A waveguide of width 3 with one bulge

x | 0 | 4 | 6 | 12 | 16 | 18 | 21 | 27
ceiling | 3 | 2 | 2 | 3 | 2 | 5 | 6 | 3
floor | 0 | 0 | 0 | 0 | 0 | 0 | 0 | 0

Two hard walls run straight between these heights, and level beyond them. Bound the eigenvalues λₙ of −∇² below the continuum.

Bounds are rounded outwards (lower ones down, upper ones up), and all levels with the potential V are rounded down. Gaps and percentages come from the printed numbers.

The continuum's edge is π²/9 = 1.096623. A cross-section of width w costs at least V = π²/w², so the lowest level of −f″ + Vf is a lower bound. Trial states f(x) times the local transverse ground state instead see W = V + (π²(a² + ab + b²)/3 + (a − b)²/4)/w², where a and b are the floor's and ceiling's slopes. So every level of −f″ + Wf is an upper bound (Born–Huang).

x | w | a, b | Ww²
0 to 4 | 3 to 2 | 0, −1/4 | 49π²/48 + 1/64 = 10.09
4 to 6 | 2 | 0, 0 | π² = 9.870
6 to 12 | 2 to 3 | 0, 1/6 | 109π²/108 + 1/144 = 9.968
12 to 16 | 3 to 2 | 0, −1/4 | 49π²/48 + 1/64 = 10.09
16 to 18 | 2 to 5 | 0, 3/2 | 7π²/4 + 9/16 = 17.83
18 to 21 | 5 to 6 | 0, 1/3 | 28π²/27 + 1/36 = 10.26
21 to 27 | 6 to 3 | 0, −1/2 | 13π²/12 + 1/16 = 10.75

At the energy edge − κ², the solution that decays on the left starts with f′/f = κ. By Sturm, a level lies lower exactly if f has a node or ends with f′/f < −κ. In unit steps, integrate with each step's least V at κ = 0.84, and with its largest W at κ = 0.76. The integration carries unrounded values.

to x | w there | least V | f′/f | largest W | f′/f
1 | 11/4 | 1.097 | 0.840 | 1.334 | 0.878
2 | 5/2 | 1.305 | 0.938 | 1.615 | 1.024
3 | 9/4 | 1.579 | 1.072 | 1.993 | 1.196
4 | 2 | 1.950 | 1.233 | 2.523 | 1.402
5 | 2 | 2.467 | 1.428 | 2.467 | 1.396
6 | 2 | 2.467 | 1.440 | 2.467 | 1.396
7 | 13/6 | 2.102 | 1.317 | 2.492 | 1.404
8 | 7/3 | 1.813 | 1.203 | 2.123 | 1.277
9 | 5/2 | 1.579 | 1.102 | 1.831 | 1.158
10 | 8/3 | 1.388 | 1.012 | 1.595 | 1.052
11 | 17/6 | 1.229 | 0.930 | 1.402 | 0.956
12 | 3 | 1.097 | 0.856 | 1.242 | 0.868
13 | 11/4 | 1.097 | 0.843 | 1.334 | 0.897
14 | 5/2 | 1.305 | 0.938 | 1.615 | 1.027
15 | 9/4 | 1.579 | 1.072 | 1.993 | 1.196
16 | 2 | 1.950 | 1.233 | 2.523 | 1.402
17 | 7/2 | 0.806 | 0.766 | 4.459 | 1.972
18 | 5 | 0.395 | 0.436 | 1.456 | 1.068
19 | 16/3 | 0.347 | 0.271 | 0.411 | 0.453
20 | 17/3 | 0.307 | 0.145 | 0.361 | 0.193
21 | 6 | 0.274 | 0.020 | 0.320 | −0.017
22 | 11/2 | 0.274 | −0.099 | 0.356 | −0.193
23 | 5 | 0.326 | −0.184 | 0.430 | −0.356
24 | 9/2 | 0.395 | −0.221 | 0.531 | −0.533
25 | 4 | 0.487 | −0.163 | 0.672 | −0.784
26 | 7/2 | 0.617 | 0.056 | 0.878 | −1.555
27 | 3 | 0.806 | 0.402 | 1.195 | node

The first ends above −0.84 with no node, so no level is below 0.3910. The second has a node, so λ₁ ≤ 0.5191. These and finer steps give these levels, where with V only the first is a bound:

step | levels with V | with W
1 | 0.4055, 0.6839, 0.9866 | 0.5170, 0.8993
1/4 | 0.4286, 0.7313, 1.0473 | 0.4826, 0.8367
1/32 | 0.4362, 0.7465, 1.0648 | 0.4742, 0.8207

Cutting off a lead 1.5 widths down with a Robin wall of coefficient κ leaves a tail that costs at least its threshold minus κ². So λₙ is at least the smaller of that and the cut region's n-th level, which finite elements bound by Lehmann–Goerisch. The same functions, with tails that decay at the rate κ, give upper bounds. Binding is the edge minus the upper bound.

n | κ | lower | upper | binding/edge | gap/binding
1 | 0.7947 | 0.464910 | 0.464911 | 57.6% | 0.00016%
2 | 0.5402 | 0.804705 | 0.804707 | 26.6% | 0.00069%

Neumann cuts at x = 0 and 27 leave level 3 at or above 1.098, so exactly two levels lie below the edge. Of the binding energies of the first two, in steps of 1/32, V gives 105% and 120%, and W gives 99% and 95%. The stepped V also has one spurious level.